Weighted clusters for the transverse-field Ising ferromagnet on the Lieb lattice, h = 2

Spins 1/2 with Pauli matrices X, Y, Z sit on the infinite Lieb lattice (a square lattice with an extra site on every bond). Its 2D cell has three sites (A, B1, B2), and B1(0,1) is B1 shifted by (0,1) cells. Each cell's four bonds are equivalent, with J = −1: A–B1, A–B1(0,1), A–B2, A–B2(1,0).
H = Σ J ZᵢZⱼ − h Σ Xᵢ counts each bond once, with h = 2. Bound the ground-state energy per site, e.

Bounds are rounded outwards (lower ones down, upper ones up). Gaps and percentages come from the printed numbers.

Let z be the mean of ⟨ZZ⟩ over the bonds and x(A), x(B) those of ⟨X⟩ over each letter's sites. Then e = −(4/3)z − (2/3)x(A) − (4/3)x(B). A site's X term anticommutes with its half of its bonds, of norm 2 at an A site and 1 at a B site. Their squares add, so e ≥ −(1/3)√(2² + 2²) − (2/3)√(2² + 1²) ≥ −2.4336.

Any state bounds e from above. These repeat a unit along the given cell vectors, perhaps with commuting or disjoint gates on top, so that interval arithmetic can evaluate them on the infinite lattice.
optimized unit | repeated by | e ≤
three unentangled spins | (1,0) (0,1) | −2.1081
three spins with 4 commuting gates exp(−iθSᶻSᶻ), one a bond, in local axes | (1,0) (0,1) | −2.1602
one 12-site cluster | (2,0) (0,2) | −2.1464
one 12-site cluster joined by three 4-site gates | (2,0) (1,−2) | −2.1709

For Anderson's cluster bound, spread one cell's total couplings, −4 for z, −2 for x(A) and −4 for x(B), over the matching terms in a cluster, to make an operator W. Averaged over its symmetry copies, ⟨W⟩ = 3e in the ground state, so e ≥ λ/3 for its lowest eigenvalue λ. The weights can be tuned, and other terms added with weights that cancel over equivalent places, since neither changes that average. These are six of 44 clusters tried with tuned weights, each the best trade-off of bound and simplicity in its size range, except III, picked as a weaker contrast:
I, A with three of its four neighbours and one further site: A, B1, B2, B2(1,0), A(0,−1)
II, A with its four neighbours and two further sites: A, B1, B1(0,1), B2, B2(1,0), A(1,0), A(−1,0)
III, an octagon: A, B1, A(0,−1), B2(0,−1), A(−1,−1), B1(−1,0), A(−1,0), B2
IV, A with its four neighbours and four further sites: A, B1, B2, B1(0,1), B2(1,0), A(1,0), A(−1,0), A(0,1), A(0,−1)
V, a bond with its four neighbours and five further sites: A, B1, A(0,−1), B1(0,1), A(0,1), B1(0,−1), B2, B2(1,0), B1(0,2), A(1,0), A(−1,0)
VI, A with its four neighbours and eight further sites: A, B1, B2, B1(0,1), B2(1,0), A(1,0), A(−1,0), A(0,1), A(0,−1), B1(0,−1), B2(−1,0), B1(0,2), B2(2,0)

The table has certified lower bounds on e, with the number of free weights in brackets. The gap is from a row's best bound to the best trial state's energy, relative to that energy's magnitude, 2.1709.
cluster | sites | bonds | equal weights | tuned weights | added pair terms | added three-site terms | gap | seconds
I | 5 | 4 | −2.2945 | −2.2355 (4) | −2.2344 (8) | −2.2344 (12) | 2.9% | 0.1
II | 7 | 6 | −2.2812 | −2.2083 (4) | −2.2055 (11) | −2.2054 (25) | 1.6% | 0.6
III | 8 | 8 | −2.2344 | none free | none free | none free | 2.9% | <0.1
IV | 9 | 8 | −2.2561 | −2.1965 (2) | −2.1963 (4) | −2.1963 (6) | 1.2% | 0.5
V | 11 | 10 | −2.2644 | −2.1951 (8) | −2.1916 (37) | −2.1916 (166) | 0.95% | 47
VI | 13 | 12 | −2.2599 | −2.1940 (4) | −2.1905 (14) | not run | 0.90% | 9
On VI, tuned weights close 74% of the gap from −2.2599 and added pair terms 3.9%. The 7 sites of II beat the 8 of III by 0.029.

Number the sites of IV from 1 to 9. Each row's terms share its weight evenly.
for | terms | equal weight | mean in a ground state of that W | tuned weight
z | 1–2, 1–3, 1–4, 1–5 | −2 | 0.428 | −2.9
z | 2–9, 3–7, 4–8, 5–6 | −2 | 0.398 | −1.1
x(A) | 1 | −0.4 | 0.664 | −1.8
x(A) | 6, 7, 8, 9 | −1.6 | 0.899 | −0.2
x(B) | 2, 3, 4, 5 | −4 | 0.853 | −4
Equal weights let x(A) be 0.664 on site 1 but 0.899 on the equivalent site 6. Tuning gives these two terms the weights −1.8 and −0.050, and both means become 0.808 in a mixture of the tuned W's lowest states. With these rounded weights, interval Cholesky factorization proves W ≥ −6.5902, so e ≥ −2.1968. The table's −2.1965 comes from a separate certificate, with the weights tuned to seven decimals.

The best lower bound is the table's entry for VI with added pair terms, whose certificate isn't printed. So −2.1905 ≤ e ≤ −2.1709, which is 0.0628 to 0.0824 below the unentangled state's −2.1081. Quantum Monte Carlo on 972 sites at temperature 1/10 gives an uncertified −2.1766 ± 0.0006, 71% of the way from the lower bound to the upper.
uncertified mean | optimum of cluster VI | best trial state | difference × coefficient in e
z | 0.3469 | 0.3032 | 0.0583
x(A) | 0.8123 | 0.8361 | −0.0159
x(B) | 0.8898 | 0.9070 | −0.0229
The last column adds up to 0.0195, which differs from cluster VI's gap of 0.0196 owing to rounding.

Retuning cluster V, without added terms, at other values of h gives these bounds, beside its uncertified means:
h | e ≥ | z | x(A) | x(B)
0.5 | −1.3853 | 0.96 | 0.13 | 0.25
1 | −1.5405 | 0.84 | 0.30 | 0.48
1.5 | −1.8072 | 0.61 | 0.56 | 0.71
2.5 | −2.6452 | 0.24 | 0.90 | 0.94
3 | −3.1171 | 0.19 | 0.94 | 0.96
4 | −4.0855 | 0.13 | 0.97 | 0.98
Used as a trial state at another h, the original ground state has energy e + (−(1/3)x(A) − (2/3)x(B))(h − 2), which can't be below that row's bound. Since e ≤ −2.1709, h = 3 gives (1/3)x(A) + (2/3)x(B) ≤ (−3.1171 + 2.1709)/(−1) ≤ 0.947 and h = 1.5 gives (1/3)x(A) + (2/3)x(B) ≥ (−1.8072 + 2.1709)/0.5 ≥ 0.727.